Sums of squares for the gap of a qutrit chain with a matrix-product ground state

On an infinite chain with the states |0⟩, |1⟩, |2⟩, Ω has amplitudes ⋯A(s₁)A(s₂)⋯, where
A(0) = [[2,1], [1,1]]
A(1) = [[1,−2], [1,−1]]
A(2) = [[1,1], [1,−1]]
In H = Σhᵢ, each h projects 2 adjacent sites on the kernel of their density matrix in Ω. Bound the bulk gap Δ.

All bounds are rounded outwards (lower ones down, upper ones up). The percentage width comes from the printed bounds, as does the percentage after “at least”, which is rounded down.

The entries of A(s₁)A(s₂) give the 2-site states that occur in Ω:
(1,1): 5|00⟩ + 3|01⟩ + 3|02⟩ − |11⟩ − |12⟩ + 3|20⟩ + 2|21⟩ + 2|22⟩
(1,2): 3|00⟩ − 5|01⟩ + |02⟩ − |10⟩ + 3|12⟩ + 2|20⟩ − 3|21⟩
(2,1): 3|00⟩ + 2|01⟩ + 2|02⟩ + |10⟩ + |20⟩
(2,2): 2|00⟩ − 3|01⟩ − |11⟩ + 2|12⟩ − |21⟩ + 2|22⟩
They span 4 of 9 dimensions. Products of length 2 span all 2×2 matrices and 3 sites have exactly 4 zero-energy states. So on any longer stretch those differ only by their end indices, and Ω is the infinite chain's only one. The range of h is the orthogonal complement, spanned by these vectors:
|02⟩ − |10⟩ − |20⟩
|11⟩ + |12⟩ + |21⟩
|11⟩ − |12⟩ − |21⟩ + |22⟩
|00⟩ − |01⟩ − |12⟩ − |20⟩ + |21⟩ − |22⟩
|00⟩ + |01⟩ − 2|02⟩ − |10⟩ − |21⟩

The transfer map E(X) = ΣA(s)XA(s)ᵀ is [[6,1,1,6], [4,0,0,2], [4,0,0,2], [3,−1,−1,3]] on X₁₁,X₁₂,X₂₁,X₂₂. From (x + 2)x(x − 2)(x − 9) = 0 its top eigenvalue is λ = 9, with left eigenvector L = diag(1, 1) and right R = [[58,30], [30,19]]. The next in modulus is 2, so the correlation length is 0.665.

One site has density matrix [[508,27,264], [27,31,7], [264,7,154]]/693. A single mode Σₓe^(ikx)(Oₓ − ⟨O⟩)Ω is orthogonal to Ω, so Δ is at most its energy f/S, where f and S are the Fourier sums over all x of ⟨O₀†HOₓ⟩ and of the connected Cₓ = ⟨O₀†Oₓ⟩. Cₓ and S come from unrounded values:
O | ⟨O⟩ | C₀, C₁, C₂ | f | k | S | Δ ≤
|0⟩⟨0| | 508/693 | 0.196, 0.0204, 0.000404 | 0.2831 + 0.03574 cos k | 0 | 0.2396 | 1.34
|0⟩⟨1| | 3/77 | 0.0432, 0.00345, 0.00730 | 0.039615 + 0.0079755 cos k | π | 0.055800 | 0.568
|0⟩⟨2| | 8/21 | 34/441, 26/3969, 0.00270 | 0.1036 − 0.005542 cos k | 0 | 0.09715 | 1.01
|1⟩⟨0| | 3/77 | 0.732, 0.00345, 0.00730 | 0.534 + 0.0636 cos k | π | 0.744 | 0.633
|1⟩⟨1| | 31/693 | 0.0427, 0.0103, 0.00265 | 0.04985 + 0.009672 cos k | 0 | 0.07007 | 0.850
|1⟩⟨2| | 1/99 | 0.222, −68/7623, 0.00375 | 0.1771 + 0.009797 cos k | π | 0.2496 | 0.671
|2⟩⟨0| | 8/21 | 0.588, 26/3969, 0.00270 | 0.913 + 0.0120 cos k | 0 | 0.608 | 1.53
|2⟩⟨1| | 1/99 | 0.0446, −68/7623, 0.00375 | 400/6699 − 0.00376 cos k | π | 0.0721 | 0.881
|2⟩⟨2| | 2/9 | 14/81, 0, 0 | 0.275 + 0.0138 cos k | π | 14/81 | 1.52
Optimizing a plane wave of one tensor B that replaces the A's on 1, 2, 3, 4, 5 sites (8, 24, 72, 216, 648 parameters, 2 s) gives Δ ≤ 0.2651, 0.25849, 0.25842, 0.25841, 0.25841 at k = π.

Lower bounds. Let εₘ be the least nonzero level of m consecutive terms with open ends. Terms more than 1 apart commute, so their products are ≥ 0, and ‖h‖ ≤ 1. Squaring the block and adding its translates, as Knabe did, then gives Δ ≥ (mεₘ − 1)/(m − 1). Gosset and Mozgunov's weights j(m + 1 − j) on the terms give (25/21)(ε₄ − 1/5) at m = 4. More flexibly, a semidefinite program makes Σᵢⱼhᵢhⱼ/(m − |i − j|) − γΣhᵢ/m + Y⊗1 − 1⊗Y ≥ 0 on the block, where Y acts on the excited states of m − 1 terms, within each class of strings that they connect. Over all translates Y cancels and only distant products are missing, so H² ≥ γH and Δ ≥ γ.
m | largest matrix | εₘ ≥ | Knabe | Gosset–Mozgunov | unknowns in Y | γ | seconds
2 | 27 | 0.3323 | none | none | 15 | 0.0333 | 0.02
3 | 81 | 0.3042 | none | 0.00583 | 276 | 0.2541 | 0.1
4 | 243 | 0.2877 | 0.0502 | 0.104 | 3003 | 0.25815 | 9

What mattered at m = 3. Each version of that inequality is limited by a worst block state (uncertified), whose products at distance 0, 1, … add up to about the best γ, in units of its energy. With Y = 0 it has 32, 51, 17% of its energy on successive terms, whereas Y forces equal shares.
version | products by distance | γ
Y = 0 | 1.000, −1.045, 0.011 | none
no products beyond distance 1 | 1.000, −0.862 | 0.137
full | 1.000, −0.770, 0.024 | 0.2541

So 0.25815 ≤ Δ ≤ 0.25841, a width of 0.10% of the upper bound. The level ε₄ exceeds Δ by at least 11%. A ring of 9 sites has gap 0.268 (uncertified), but these bounds are for the infinite chain.